The number of promoted electrons in 2-cyanopyrrole from density matrices under an energy cap

2-Cyanopyrrole, C₅H₄N₂, is the planar ring NH–C(CN)–CH–CH–CH, numbered 1 to 5 in that order, with C6–N7 on C2. The ring atoms lie on a circle in the yz plane, with z pointing from its centre to N1 and numbers increasing from +z towards +y, and outside bonds are radial. It has N1–C2 = 1.38, C2–C3 = 1.40, C3–C4 = 1.42, C4–C5 = 1.39, C5–N1 = 1.36, C2–C6 = 1.42, C6–N7 = 1.16, N–H = 1.01 and C–H = 1.09 Å. Ĥ is the Coulomb Hamiltonian of 8 π electrons (40 more are frozen) in 7 orbitals: π₁² π₂² π₃² π₄² of Hartree–Fock (RHF) in cc-pVDZ, and the 3 virtual π combinations closest to the STO-3G space. Its rounded integrals define a finite-basis problem, not the continuum one. Energies are in mEh, with totals counted from E(RHF) = −300.568 Eh. The Fock levels are π₁ −609 (43% on N1), π₂ −489, π₃ −376 (34% each on C3 and C4), π₄ −319 (34% on C2), π₅ 195 (21% on C3), π₆ 319 (42% on C4) and π₇ 421 (36% on C6). Percentages are uncertified weights of orbitals on atoms and, below, of vectors in excitations i → a of the RHF determinant (only the largest are listed).

ψ is the lowest of 490 ¹A′ states (in Cs), and A is the number of promoted electrons, the total occupation of the orbitals that RHF leaves empty. Operators are projected on these states. Enclose ⟨A⟩ in ψ by semidefinite programs over the 665 elements of the one- and two-electron density matrices, given the electron number N, the spin S and an upper bound U on the energy. Bounds are rounded outwards. Widths are taken from the printed bounds; other table entries, intermediate steps and diagnostics use unrounded values.

The one-electron matrix of A has the rounded eigenvalues 0 (×4), 1 (×3). Filling the unrounded ones from either end with 4 pairs gives A₋ = 0 ≤ A ≤ A₊ = 6. Every state has ⟨O†O⟩ ≥ 0 for O ~ aa (D), a†a† (Q) and a†a (G), and ⟨O†O + OO†⟩ ≥ 0 for aaa (T1). For O ~ a†a that keep its spin and spatial symmetry, the eigenstate ψ also obeys 21 Brillouin equations ⟨[Ĥ, O]⟩ = 0 (B) and, being the lowest, stability, ⟨[O†, [Ĥ, O]]⟩ ≥ 0 (St). So ⟨A⟩ lies between the extremes of A over all density matrices that pass these tests and have ⟨Ĥ⟩ ≤ U; no gap is needed. With U = −72.15, from full CI, verified dual solutions give these intervals, whose widths are in units of 0.173, the distance from RHF's 0 to the uncertified true 0.173:
conditions | largest block | seconds | energy ≥ | ⟨A⟩ | width
D and occupations ≤ 2 | 28 | 1.2 | −2057 | [A₋, 5.82] | 34
DQ | 28 | 1.7 | −169 | [0.01, 3.02] | 17
DQG | 49 | 3.8 | −79.5 | [0.09, 0.34] | 1.4
DQG + B | 49 | 3.8 | −79.5 | [0.09, 0.34] | 1.4
DQG + T1 | 112 | 11 | −73.7 | [0.13, 0.24] | 0.64
DQG + T1 + B | 112 | 12 | −73.7 | [0.13, 0.24] | 0.64

B removes under 3% of the DQG width. It cannot raise the energy bound, since the relaxed set is closed under orbital rotations. T1 takes the distance from that bound to U from 7.35 to 1.55, for which a square-root law predicts a width of 0.25×√(1.55/7.35) ≈ 0.11; it is 0.11. Keeping occupations between 0 and 2, DQG + B gives [0.08, 0.39] without D, [0.06, 0.50] without Q and [0.01, 3.02] without G.

On states of this N and S, with the squares O†O sorted by O's spin, the DQG certificates read, with rounded multipliers, A − 0.09 ⪰ 0.00573(U − Ĥ) + squares, whose mean in ψ includes 32% from triplet G, 31% from singlet G and 14% from singlet Q; and 0.34 − A ⪰ 0.0110(U − Ĥ) + squares, whose mean in ψ includes 35% from singlet G, 23% from triplet G and 19% from singlet Q. DQG's extreme one-electron density matrices (uncertified) differ most in:
element | of A | at the minimum | in ψ | at the maximum
π₅ | 1 | 0.044 | 0.080 | 0.177
π₄ | 0 | 1.966 | 1.933 | 1.859
π₆ | 1 | 0.027 | 0.051 | 0.092
π₃ | 0 | 1.977 | 1.959 | 1.915
The minimum has |⟨[Ĥ, O]⟩| = 4.0 for the rotation of π₄ into π₅, and a violated doublet T1 condition, led by a(π₄) a(π₄) a(π₇). The maximum has |⟨[Ĥ, O]⟩| = 5.2 for the rotation of π₄ into π₅, and a violated doublet T1 condition, led by a(π₄) a(π₄) a(π₇).

Looser caps give these intervals, beside the extremes over genuine states under the same cap:
cap U | all ¹A′ states (uncertified) | DQG | DQG + B | DQG + B + St
none | – | [A₋, A₊] | [A₋, 6.00] | [A₋, 3.70]
0 (RHF) | [0.00, 0.72] | [A₋, 0.81] | [A₋, 0.81] | [A₋, 0.81]
−68.4 (CISD) | [0.10, 0.26] | [0.07, 0.38] | [0.07, 0.38] | [0.07, 0.38]
−72.15 (full CI) | [0.1712, 0.1752] | [0.09, 0.34] | [0.09, 0.34] | [0.09, 0.34]

With no cap, B and St leave 62% of DQG's interval, and B alone 100%. Every other configuration has A ≥ 1, so the RHF determinant has a weight of at least 0.76 in ψ.